Ground-space overlaps and the gap of an AKLT chain with biaxial anisotropy

On an infinite chain with the Cartesian spin-1 states |x⟩, |y⟩, |z⟩, Ω has amplitudes ⋯A(s₁)A(s₂)⋯, where
A(x) = [[0,1], [1,0]]
A(y) = [[0,2], [−2,0]]
A(z) = [[6,0], [0,−6]]
In H = Σhᵢ, each h projects 2 adjacent sites on the kernel of their density matrix in Ω. Bound the bulk gap Δ.

All bounds are rounded outwards (lower ones down, upper ones up). Percentages come from the printed bounds.

The entries of A(s₁)A(s₂) give the 2-site states that occur in Ω:
(1,1): |xx⟩ − 2|xy⟩ + 2|yx⟩ − 4|yy⟩ + 36|zz⟩
(1,2): −6|xz⟩ − 12|yz⟩ + 6|zx⟩ + 12|zy⟩
(2,1): 6|xz⟩ − 12|yz⟩ − 6|zx⟩ + 12|zy⟩
(2,2): |xx⟩ + 2|xy⟩ − 2|yx⟩ − 4|yy⟩ + 36|zz⟩
They span 4 of 9 dimensions. Products of length 2 span all 2×2 matrices and 3 sites have exactly 4 zero-energy states. So on any longer stretch those differ only by their end indices, and Ω is the infinite chain's only one.

Lower bounds. Let εₘ be the least nonzero level of m consecutive terms with open ends. Terms more than 1 apart commute, so their products are ≥ 0, and ‖h‖ ≤ 1. Squaring the block and adding its translates, as Knabe did, then gives Δ ≥ (mεₘ − 1)/(m − 1), which no length below makes positive. A semidefinite program also finds a γ for which H² − γH splits into positive m-term pieces and positive distant products, so Δ ≥ γ.
m | largest matrix | εₘ ≥ | unknowns in the program | γ | seconds
2 | 7 | 1/2 | 6 | none | 0.01
3 | 21 | 0.2932 | 78 | 0.000512 | 0.03
4 | 61 | 0.1915 | 780 | 0.000762 | 0.3
5 | 183 | 0.1347 | 7260 | 0.000907 | 60
6 | 547 | 0.0999 | – | not run | 1

The transfer map E(X) = ΣA(s)XA(s)ᵀ is [[36,5], [5,36]] on X₁₁,X₂₂ and [[−36,−3], [−3,−36]] on X₁₂,X₂₁. From (x + 39)(x + 33)(x − 31)(x − 41) = 0 its top eigenvalue is λ = 41, with left eigenvector L = diag(1, 1) and right R = diag(1, 1). The next in modulus is −39, so the correlation length is 20.0.

Inner products of n-site ground states are entries of Eⁿ, here block by block:
E²: [[1321,360], [360,1321]]; [[1305,216], [216,1305]]
E³: [[49356,19565], [19565,49356]]; [[−47628,−11691], [−11691,−47628]]
They fix δ = ‖G_XY G_YZ − G_XYZ‖, where G projects on the zero-energy states of adjacent stretches X, Y, Z. Following Fannes, Nachtergaele and Werner, cover the chain by blocks XY of m terms, s = |X| = |Z| sites apart. Each is at least εₘ(1 − G), and those projectors add up to an operator with gap at least 1 − 2δ. Averaging over the s placements gives Δ ≥ (s/m)εₘ(1 − 2δ):
2+1+2 sites: δ ≤ 0.666, no bound
2+2+2 sites: δ ≤ 0.499, Δ ≥ (2/3)·0.2932·0.002 ≥ 0.000390
3+2+3 sites: δ ≤ 0.597, no bound
3+3+3 sites: δ ≤ 0.496, Δ ≥ (3/5)·0.1347·0.008 ≥ 0.000646
4+3+4 sites: δ ≤ 0.565, no bound
Nachtergaele's martingale method instead sorts an excitation by the leftmost site Z at which it leaves the ground space. If YZ has n sites and m terms, X is infinite and δ√n < 1, then Δ ≥ εₘ(1 − δ√n)²/m:
∞+2+1 sites: δ ≤ 0.549, δ√3 ≤ 0.951, Δ ≥ 1/2·0.049²/2 ≥ 0.000600
∞+3+1 sites: δ ≤ 0.463, δ√4 ≤ 0.926, Δ ≥ 0.2932·0.074²/3 ≥ 0.000535
∞+4+1 sites: δ ≤ 0.403, δ√5 ≤ 0.902, Δ ≥ 0.1915·0.098²/4 ≥ 0.000459
∞+5+1 sites: δ ≤ 0.358, δ√6 ≤ 0.877, Δ ≥ 0.1347·0.123²/5 ≥ 0.000407
∞+6+1 sites: δ ≤ 0.323, δ√7 ≤ 0.855, Δ ≥ 0.0999·0.145²/6 ≥ 0.000350

One site has density matrix [[1,0,0], [0,4,0], [0,0,36]]/41. A single mode Σₓe^(ikx)(Oₓ − ⟨O⟩)Ω is orthogonal to Ω, so Δ is at most its energy f/S, where f and S are the Fourier sums over all x of ⟨O₀†HOₓ⟩ and of the connected Cₓ = ⟨O₀†Oₓ⟩. Cₓ and S come from unrounded values. Leaving out each O that repeats a bound:
O | ⟨O⟩ | C₀, C₁, C₂ | f | k | S | Δ ≤
|x⟩⟨x| | 1/41 | 40/1681, 0, 0 | 0.024984 − 0.022606 cos k | 0 | 40/1681 | 0.1000
|x⟩⟨y| | 0 | 4/41, −4/1681, −0.00180 | 220576/2207153 − (178560/2207153) cos k | 0 | 16/205 | 10/41
|x⟩⟨z| | 0 | 36/41, −36/1681, 0.0172 | 0.8994 + 0.6425 cos k | π | 45/41 | 0.235
|y⟩⟨y| | 4/41 | 148/1681, 0, 0 | 0.10685 − 0.069239 cos k | 0 | 148/1681 | 0.428
|y⟩⟨z| | 0 | 36/41, −144/1681, 0.0815 | 0.9616 + 0.5803 cos k | π | 180/41 | 0.0869
|z⟩⟨x| | 0 | 1/41, −36/1681, 0.0172 | 0.00353 − 0.00234 cos k | π | 10/41 | 0.0241
|z⟩⟨y| | 0 | 4/41, −144/1681, 0.0815 | 0.0141 + 0.00492 cos k | π | 148/41 | 0.00255
|z⟩⟨z| | 36/41 | 180/1681, 0, 0 | 0.127 − 0.0871 cos k | 0 | 180/1681 | 0.373
Optimizing a plane wave of one tensor that replaces the A's on 1, 2, 3, 4, 5 sites (8, 24, 72, 216, 648 parameters, 2 s) gives Δ ≤ 0.00125, 0.00125, 0.00125, 0.00125, 0.00125 at k = π.

So 0.000907 ≤ Δ ≤ 0.00125, a width of 27% of the upper bound. Overlapping blocks reach 52% of the upper bound, and the martingale method 48%.